Quantum bond vibrations in an acyclic C₁₃H₁₅⁺ skeleton

In a Su–Schrieffer–Heeger model without Coulomb terms, 12 π electrons in all, each of spin ½, move on 13 carbon atoms, bonded along 1–2–3–4–5–6–7–8–9–10–11–12, 8–13. The one-electron matrix h has −t on each of the 12 bonds, and each t is the coordinate of its own untruncated oscillator, with the potential (t − 1)²/κ and the quantum ω. In units of an unstrained bond's hopping, κ = 0.6 and ω = 0.1. Enclose the ground energy E, counted from the free oscillators' zero-point energy.

Bounds are rounded outwards (lower ones down, upper ones up), and both terms of a bond's energy are rounded so as to lower it. The tables' gaps come from the printed numbers.

At t = 1, det(x + h) = x(x³ + x² − 2x − 1)(x³ − x² − 2x + 1)(x⁶ − 7x⁴ + 13x² − 5). The occupied Hückel levels are −2.042, −1.802, −1.520, −1.247, −0.720, −0.445, which before rounding give −15.553. A Lewis structure that doubles 2–3, 4–5, 6–7, 8–13, 9–10, 11–12, at t = 1.6, gives E ≤ −6·2.6 = −15.6.

At any geometry the electrons' energy is at least −tr|X| − μ, with X = h − μ, and tr|X| ≤ tr(A + XA⁻¹X)/2 for every matrix A > 0. That is quadratic in the t's, so H lies above a set of softened harmonic oscillators. For μ = 0 and a diagonal A, each atom adds −A/2. A bond gains −ct², with c the mean of 1/A on its two atoms, and its ground energy is −c/(1 − κc) + (ω/2)(√(1 − κc) − 1).
A = 2, as in McClelland's bound, gives E ≥ −13·1 − 12(0.7143 + 0.0082) = −21.67. Better, take A = 1.5 on the three atoms with one bond, 2 on the nine atoms with two bonds and 2.5 on the one atom with three bonds:
two bonds of type 1–2: c = 7/12, 1 − κc = 13/20, energy −0.8975 − 0.0097
one bond of type 1–3: c = 8/15, 1 − κc = 17/25, energy −0.7844 − 0.0088
seven bonds of type 2–2: c = 1/2, 1 − κc = 7/10, energy −0.7143 − 0.0082
two bonds of type 2–3: c = 9/20, 1 − κc = 73/100, energy −0.6165 − 0.0073
So E ≥ −(3·1.5 + 9·2 + 1·2.5)/2 − 2·0.9072 − 1·0.7932 − 7·0.7225 − 2·0.6238 = −21.4127.

From above, relaxing the bonds to t = 1 + κp, with p the bond order, moves the levels to −2.77, −2.49, −2.13, −1.75, −1.11, −0.77, at an elastic cost of 3.259. From the unrounded levels, that determinant gives E ≤ −18.768, and mixing in states with one phonon and one electron–hole pair gives E ≤ −18.803 (30 ms). The unrounded levels' HOMO–LUMO gap goes from 0.445 to 0.774. The tables give upper minus lower bound relative to the upper bound's gain over Hückel, here 3.250. The choice A = |X|, with μ at the Fermi level, makes the inequality exact at one geometry. At the relaxed one its diagonal is 1.37, 1.93, 1.71, 1.83, 1.72, 1.84, 1.68, 2.19, 1.75, 1.79, 1.91, 1.42, 1.25. The first two rows are worked above, and each later bound is a separate certificate with a full matrix A.
A | E ≥ | gap
a number | −21.67 | 88%
by number of bonds | −21.4127 | 80%
|X| with every t ≈ 1.39 | −19.653 | 26%
|X| at the relaxed geometry | −18.960 | 4.8%
optimized (30 ms) | −18.953 | 4.6%

At the relaxed geometry the comparison potential touches the true one and is convex, so for classical nuclei that geometry is the global minimum (to 10⁻⁶ in energy). The optimized A leaves frequencies of 0.54, 0.55, 0.59, 0.61, 0.63, 0.68, 0.74, 0.78, 0.81, 0.83, 0.84, 0.85 times ω. Against the determinant it loses 0.185, 3.3% of that in the potential's minimum and 96.7% in zero-point energy, while the phonon admixture gains 0.035. Uncertified:
bonds | Hückel p | relaxed t | mean t in the lower bound
1–2 | 0.83 | 1.52 | 1.51
2–3 | 0.53 | 1.29 | 1.29
3–4 | 0.68 | 1.42 | 1.42
4–5 | 0.62 | 1.36 | 1.36
5–6 | 0.61 | 1.36 | 1.35
6–7 | 0.70 | 1.43 | 1.43
7–8 | 0.48 | 1.27 | 1.27
8–9 | 0.43 | 1.22 | 1.23
8–13 | 0.74 | 1.48 | 1.47
9–10 | 0.80 | 1.52 | 1.50
10–11 | 0.48 | 1.24 | 1.24
11–12 | 0.88 | 1.55 | 1.54

one change | range of relaxed t | E ≥, relaxed A | E ≥, optimized A | E ≤ | gap
ω = 0.03 | as above | −18.826 | −18.825 | −18.779 | 1.4%
ω = 0.3 | as above | −19.341 | −19.291 | −18.863 | 13%
ω = 0.5 | as above | −19.723 | −19.604 | −18.913 | 21%
ω = 1 | as above | −20.677 | −20.322 | −19.010 | 38%
κ = 0.1 | 1.04 to 1.09 | −16.121 | −16.121 | −16.090 | 5.8%
κ = 0.2 | 1.08 to 1.18 | −16.688 | −16.687 | −16.629 | 5.4%
κ = 0.3 | 1.12 to 1.27 | −17.255 | −17.253 | −17.170 | 5.1%
κ = 1.2 | 1.37 to 2.13 | unstable | −22.382 | −22.118 | 4.0%
κ = 1.5 | 1.43 to 2.43 | unstable | −24.126 | −23.797 | 4.0%